One biased qubit and two modes with transverse and quadrature coupling

With Pauli matrices X, Y, Z and untruncated oscillators a and b, in units of a's quantum,
H = 0.25(X + Z) + a†a + 2b†b + 0.5X(a + a†) + [0.4iYb† + h.c.].
Bound the ground energy E from below, by sums of squares and by constraints on the ground state's moments.

Bounds are rounded outwards (lower ones down, upper ones up). Gaps and percentages come from the printed numbers, unless stated otherwise.

H is real. A Ritz state with up to 8 quanta gives E ≤ −0.61133152, which is S ≈ 0.258 below the uncoupled level at −0.3536. Dropping the squares A†A with A = 0.5X + a and 2A†A with A = 0.2iY + b leaves −0.33 + 0.25(X + Z), so E ≥ −0.6836, a gap of 0.28 S.

Any other squares A†A may be dropped too, if what remains acts on the qubit alone. Letting A combine a, a†, b, b† and qubit operators of the same symmetry gives −0.6275, closing 78% of that gap. Further terms in A, the best pair first, with the runners-up in brackets:
Za and Za†: −0.6158, 94% closed (in their place, the pair with Zb would reach about −0.6174 and that with iYb −0.6194).
iYa and iYa†: −0.6125, 98% closed (in their place, the pair with Zb would reach about −0.6140 and that with iYb −0.6146).
Xb and Xb†: −0.61198, 99% closed (in their place, the pair with Xa would reach about −0.61211 and that with Zb −0.61216).
Zb and Zb†: −0.61170, 99% closed (in their place, the pair with iYb would reach about −0.61172 and that with Xa −0.61175).

Pruned and rounded, such a certificate is H = R + Σ Qᵢⱼvᵢ†vⱼ, with Q positive semidefinite and given by its lower triangle:
v = (X, iY, Z, a, a†, b, b†, Za, Za†),
Q = [0.05; −0.128, 0.439; −0.062, 0.125, 0.101; −0.02, 0.04, 0.031, 0.011; 0.02, −0.04, −0.031, −0.01, 0.011; −0.026, 0.323, 0.028, −0.01, 0.01, 1.983; 0.026, −0.077, −0.028, −0.01, 0.01, 0, 0.017; −0.09, 0.467, −0.013, 0.003, −0.003, 0.004, −0.081, 0.972; −0.01, 0.033, 0.013, 0.003, −0.003, 0.081, −0.004, 0.01, 0.006].
Expanding reproduces H's terms with oscillators, for example:
Xa: −0.02 + 0.02 + 0.467 + 0.033 = 0.5
iYb: −0.323 − 0.077 = −0.4
a†a: 0.011 + 0.011 + 0.972 + 0.006 = 1
b†b: 1.983 + 0.017 = 2
a: −0.013 + 0.013 = 0
iYa: 0.09 − 0.01 − 0.04 − 0.04 = 0
Za: 0.031 − 0.031 = 0
Xb: −0.026 + 0.026 = 0
Zb: 0.028 − 0.028 = 0
a²: −0.01 + 0.01 = 0
What remains is R = −0.624, so E ≥ −0.624. This short version closes 82% of the first gap.

Allowing every A that is linear in the oscillators is the same as minimizing ⟨H⟩ over moments of degree 2 with all ⟨A†A⟩ ≥ 0, and gives −0.61170. An eigenstate also has ⟨[H, O]⟩ = 0, which that optimum violates. Of the most violated cases, these four gain most, with shares from unrounded bounds:
[H, Za] = −0.5iY − 0.5iYa − Za − i(Ya² + Ya†a) + 0.8(Xab − Xb†a) has the mean 0.0040. Imposed alone, it closes 1.7% of what is left.
[H, iYa] = −0.5Z + 0.5(Xa − Za) − iYa − Za² − Za†a has the mean 0.0051. Imposed alone, it closes 1.3% of what is left.
[H, Xa] = −0.5 − Xa + 0.5iYa − 0.8(Zab − Zb†a) has the mean 0.0016. Imposed alone, it closes under 1% of what is left.
[H, iYb] = 0.4 + 0.5(Xb − Zb) − 2iYb − Zab − Za†b has the mean −0.0022. Imposed alone, it closes under 1% of what is left.
A ground state has ⟨O†[H, O]⟩ ≥ 0 as well, since O cannot lower its energy. The cases that limit the fourth moments are
O = a²: ⟨Xa†²a + 2a†²a²⟩ ≤ 0.
O = ab: ⟨0.4iYa†b†a + 0.5Xa†b†b + 3a†b†ab⟩ ≤ 0.
O = b²: ⟨0.8iYb†²b + 4b†²b²⟩ ≤ 0.

In the table O runs over the products whose commutator fits the degree, and ⟨Oᵢ†[H, Oⱼ]⟩ is a positive matrix.
constraints | moments | lower bound | gap/S | time
degree 2: squares | 32 | −0.61170 | 0.0014 | 9 ms
and [H, O] | 32 | −0.61160 | 0.0010 | 10 ms
and O†[H, O] | 32 | −0.61160 | 0.0010 | 10 ms
degree 4: squares alone | 145 | −0.61170 | 0.0014 | 50 ms
and O†[H, O] for O = a², ab, b² | 145 | −0.6113341 | 1.0e-5 | 50 ms
and [H, O] | 145 | −0.6113326 | 4.2e-6 | 70 ms
and O†[H, O] | 145 | −0.61133153* | 3.9e-8 | 90 ms
*Proved, but the solver was too inaccurate to tell whether these constraints give more.
Squares of degree 4 alone gain nothing, as their quartic terms cannot cancel. The solver's residuals are bounded with the ground state's ‖aᵏψ‖ ≤ 0.5ᵏ and ‖bᵏψ‖ ≤ 0.2ᵏ, which follow from taking those powers for O. Maximizing ⟨H⟩ under the last row's constraints gives E ≤ −0.6113312 with no trial state.

With ⟨H⟩ held below the Ritz bound, the sixth row encloses these moments of the equal mixture of ground states:
moment | first row's optimum (uncertified) | proved
⟨X⟩ | −0.805 | [−0.8064, −0.8063]
⟨Z⟩ | −0.461 | [−0.4606, −0.4604]
⟨Xa⟩ | −0.419 | [−0.4179, −0.4178]
⟨iYb⟩ | 0.124 | [0.1230, 0.1232]
⟨a²⟩ | 0.210 | [0.2089, 0.2090]
⟨a†a⟩ | 0.191 | [0.1896, 0.1897]
⟨b†b⟩ | 0.016 | [0.0159, 0.0160]